Temple and Schur bounds for Mn₄ as a three-armed star

Sites 1, 3, 4 are Mn⁴⁺ (s = 3/2); site 2 is Mn³⁺ (s = 2). H = Σ J Sᵢ·Sⱼ over 3 bonds (model values, cm⁻¹):
J = 40 on 1–2
J = 25 on 1–3
J = 18 on 1–4
Bound E(S), the lowest energy of total spin S, and find the ground state's spin.

Bounds are rounded outwards (lower ones down, upper ones up), and the squared elements w and the terms of Schur's sum are rounded up. Errors and differences come from the printed numbers.

With S(…) summing spins, H is H₀ = 25 S₁·S(2,3,4) plus V = 15 S₁·S₂ − 7 S₁·S₄. If S(2,4) and S(2,3,4) have spins a and b, H₀ has Kambe's levels ε = −12.5 b(b+1) + 12.5 S(S+1) − 46.875. Piece by piece,
  15 S₁·S₂ ≥ −15×(3/2)×(2 + 1) = −67.5
  −7 S₁·S₄ ≥ −7×(3/2)×(3/2) = −15.75
So V ≥ −67.5 − 15.75 = −83.25.

By Weyl, a sector's nth level is at least its nth ε − 83.25; ρ is this bound for n = 2. Its first Kambe state has ⟨H⟩ = η ≥ E, where each bond of V adds J × projection factors × the dot product of the groups it joins. V's squared elements w to other states follow from 6j symbols, and only nonzero ones are listed. Temple gives E ≥ η − Σw/(ρ − η) if η < ρ. The Schur complement gives E ≥ L if L < ρ and Σ w/(ε − 83.25 − L) ≤ η − L.

S = 7/2, 10 multiplets: (a, b) = (7/2, 5) at ε = −225, (5/2, 4) at −100, (7/2, 4) at −100, (3/2, 3) at 0, …
  η = −225 + 15×(2/5)×(−9) − 7×(3/10)×(−9) = −260.1, and ρ = −183.25.
  To (5/2, 4) at −100: w = (15 + 7)²×11/10 = 532.4
  To (7/2, 4) at −100: w = (4×15 − 3×7)²×11/400 < 41.828
  Temple: E ≥ −260.1 − 574.228/76.85 ≥ −267.58.
  Schur: L = −266.96 works, as 532.4/83.71 + 41.828/83.71 ≤ 6.3601 + 0.4997 = 6.8598 ≤ 6.86.

S = 5/2, 12 multiplets: (a, b) = (5/2, 4) at ε = −187.5, (7/2, 4) at −187.5, (3/2, 3) at −87.5, (5/2, 3) at −87.5, …
  η = −187.5 + 15×(11/28)×(−15/2) − 7×(13/56)×(−15/2), between −219.509 and −219.508. The lowest ε is degenerate, so Weyl's E ≥ −270.75 stands.

S = 3/2, 11 multiplets: (a, b) = (3/2, 3) at ε = −150, (5/2, 3) at −150, (7/2, 3) at −150, (1/2, 2) at −75, …
  η = −150 + 15×(2/5)×(−6) − 7×(1/10)×(−6) = −181.8. The lowest ε is degenerate, so Weyl's E ≥ −233.25 stands.

Diagonalization certifies −264.0994 ≤ E(7/2) ≤ −264.0993. Errors from that upper end, relative to η − E ≈ −260.1 + 264.0993 = 3.9993, with Schur and Ritz keeping the lowest Kambe states exactly:
  Weyl: ≥ −308.25 (1104%)
  Temple: ≥ −267.58 (87%)
  1 state: ≥ −266.96 (72%), ≤ −260.1 (100%)
  3 states: ≥ −264.174 (1.9%), ≤ −263.93 (4.2%)
  6 states: ≥ −264.1007 (0.035%), ≤ −264.0953 (0.10%)
Second-order perturbation theory, −260.1 − 532.4/125 − 41.828/125 ≈ −264.69, is too low by 15% of η − E.

For other spins Weyl gives E(1/2) ≥ −195.75 from (1/2, 2), E(9/2) ≥ −195.75 from (7/2, 5), E(11/2) ≥ −58.25 from (7/2, 5), and no less for the rest. That leaves S = 5/2 and 7/2 open. With every sector diagonalized, E(7/2) ≤ −264.0993 and any other spin has E ≥ −236.121, so 7/2 is lowest, by at least 27.9783 cm⁻¹.